The saturation field of a Heisenberg magnet on a graph of six sites and seven bonds

Site i has spin sᵢ and spin vector Sᵢ (ħ = 1). When −BΣᵢ Sᵢᶻ is added, the fully polarized state is a ground state exactly when B ≥ B*. Enclose B* for
  (a) H = S₁·S₂ + S₂·S₃ + S₂·S₄ + S₂·S₅ + S₂·S₆ + S₄·S₆ + S₅·S₆, with all spins 1/2
  (b) H = S₁·S₂ + S₂·S₃ + S₂·S₄ + S₂·S₅ + S₂·S₆ + S₄·S₆ + S₅·S₆, with spin 1 on sites 1, 3, 4 and 5; 1/2 on sites 2 and 6
  (c) H = 3S₁·S₂ + 3S₂·S₃ + 3S₂·S₄ + 3S₂·S₅ + S₂·S₆ + 3S₄·S₆ + 3S₅·S₆, with spin 1/2 on sites 1 and 3; 3/2 on sites 2, 4, 5 and 6
  (d) H = 2S₁·S₂ + 4S₂·S₃ + 2S₂·S₄ + 2S₂·S₅ + 3S₂·S₆ + 2S₄·S₆ + 2S₅·S₆, with all spins 1/2

Bounds are rounded outwards (lower ones down, upper ones up). Percentages come from the rounded numbers as printed.

(a) Put nᵢ = sᵢ − Sᵢᶻ ≥ 0 and let J be the couplings. Counted from the polarized state, the energy is Σ Jnᵢnⱼ + Σ (B − Σⱼ Jsⱼ)nᵢ plus the transverse exchange. With |A|² = A†A, that exchange is the cross part of W/2, where
  W = (1/5)|5S₁⁺ + S₂⁺|² + (1/5)|S₂⁺ + 5S₃⁺|² + (1/4)|S₂⁺ + 4S₄⁺ + S₆⁺|² + (1/4)|S₂⁺ + 4S₅⁺ + S₆⁺|² + (1/10)|S₂⁺ + 5S₆⁺|².
The rest of W is Σ κᵢSᵢ⁻Sᵢ⁺, and Sᵢ⁻Sᵢ⁺ = nᵢ(2sᵢ + 1 − nᵢ) ≤ 2sᵢnᵢ. Both W and Σ Jnᵢnⱼ are nonnegative and can be dropped. So no number of flips lowers the energy once B ≥ Σⱼ Jsⱼ + κᵢsᵢ at every site:
site | Σⱼ Jsⱼ | κᵢ | field
1 | 1/2 | 5 | 3
2 | 5/2 | 1/5 + 1/5 + 1/4 + 1/4 + 1/10 = 1 | 3
3 | 1/2 | 5 | 3
4 | 1 | 4 | 3
5 | 1 | 4 | 3
6 | 3/2 | 1/4 + 1/4 + 5/2 = 3 | 3
So B* ≤ 3.

One magnon, made by Σ uᵢSᵢ⁻, lowers the energy if B < Σ Jsᵢsⱼ(uᵢ − uⱼ)²/Σ sᵢuᵢ². With u = (−1, 5, −1, −1, −1, −1),
  B* ≥ [(5/4)·6²]/[(5/2)·1² + (1/2)·5²] = 3. The bounds meet, so B* = 3.

(b) Now
  W = (1/18)|9S₁⁺ + 2S₂⁺|² + (1/18)|2S₂⁺ + 9S₃⁺|² + (1/4)|S₂⁺ + 4S₄⁺ + S₆⁺|² + (1/4)|S₂⁺ + 4S₅⁺ + S₆⁺|² + (1/18)|S₂⁺ + 9S₆⁺|².
It is enough that B reach these fields:
site | Σⱼ Jsⱼ | κᵢ | field
1 | 1/2 | 9/2 | 5
2 | 9/2 | 2/9 + 2/9 + 1/4 + 1/4 + 1/18 = 1 | 5
3 | 1/2 | 9/2 | 5
4 | 1 | 4 | 5
5 | 1 | 4 | 5
6 | 5/2 | 1/4 + 1/4 + 9/2 = 5 | 5
So B* ≤ 5.

With u = (−1, 8, −1, −1, −1, −1),
  B* ≥ [(9/4)·9²]/[(9/2)·1² + (1/2)·8²] = 729/146 ≥ 4.9931.

Hence 4.9931 ≤ B* ≤ 5, a gap of 0.14% of the lower bound. Numerically (uncertified) B* ≈ 5.00000, so the lower bound has all of the slack.

(c) Now
  W = (3/10)|10S₁⁺ + S₂⁺|² + (3/10)|S₂⁺ + 10S₃⁺|² + (1/7)|3S₂⁺ + 7S₄⁺ + 3S₆⁺|² + (1/7)|3S₂⁺ + 7S₅⁺ + 3S₆⁺|² + (1/168)|−11S₂⁺ + 24S₆⁺|² + (13/120)|S₂⁺|².
It is enough that B reach these fields:
site | Σⱼ Jsⱼ | κᵢ | field
1 | 9/2 | 30 | 39/2
2 | 27/2 | 3/10 + 3/10 + 9/7 + 9/7 + 121/168 + 13/120 = 4 | 39/2
3 | 9/2 | 30 | 39/2
4 | 9 | 7 | 39/2
5 | 9 | 7 | 39/2
6 | 21/2 | 9/7 + 9/7 + 24/7 = 6 | 39/2
So B* ≤ 39/2.

With u = (−2, 6, −2, −4, −4, 3),
  B* ≥ [(9/2)·8² + (27/2)·10² + (9/4)·3² + (27/2)·7²]/[2² + (3/2)·6² + 3·4² + (3/2)·3²] = 9279/478 ≥ 19.4121.

Hence 19.4121 ≤ B* ≤ 19.5, a gap of 0.45% of the lower bound. Numerically B* ≈ 19.4216, so the upper bound has 89% of the slack.

(d) Now
  W = (4/3)|S₂⁺ + 3S₃⁺|² + (2/7)|7S₁⁺ + S₂⁺|² + (1/3)|S₂⁺ + 6S₄⁺ + S₆⁺|² + (1/3)|S₂⁺ + 6S₅⁺ + S₆⁺|² + (1/315)|15S₂⁺ + 49S₆⁺|² + (32/45)|S₆⁺|².
It is enough that B reach these fields:
site | Σⱼ Jsⱼ | κᵢ | field
1 | 1 | 14 | 8
2 | 13/2 | 4/3 + 2/7 + 1/3 + 1/3 + 5/7 = 3 | 8
3 | 2 | 12 | 8
4 | 2 | 12 | 8
5 | 2 | 12 | 8
6 | 7/2 | 1/3 + 1/3 + 343/45 + 32/45 = 9 | 8
So B* ≤ 8.

With u = (−1, 7, −2, −1, −1, −2),
  B* ≥ [(3/2)·8² + (7/4)·9² + 1²]/[(3/2)·1² + (1/2)·7² + 2²] = 191/24 ≥ 7.9583.

Hence 7.9583 ≤ B* ≤ 8, a gap of 0.52% of the lower bound. Numerically B* ≈ 7.9754, so the upper bound has 59% of the slack.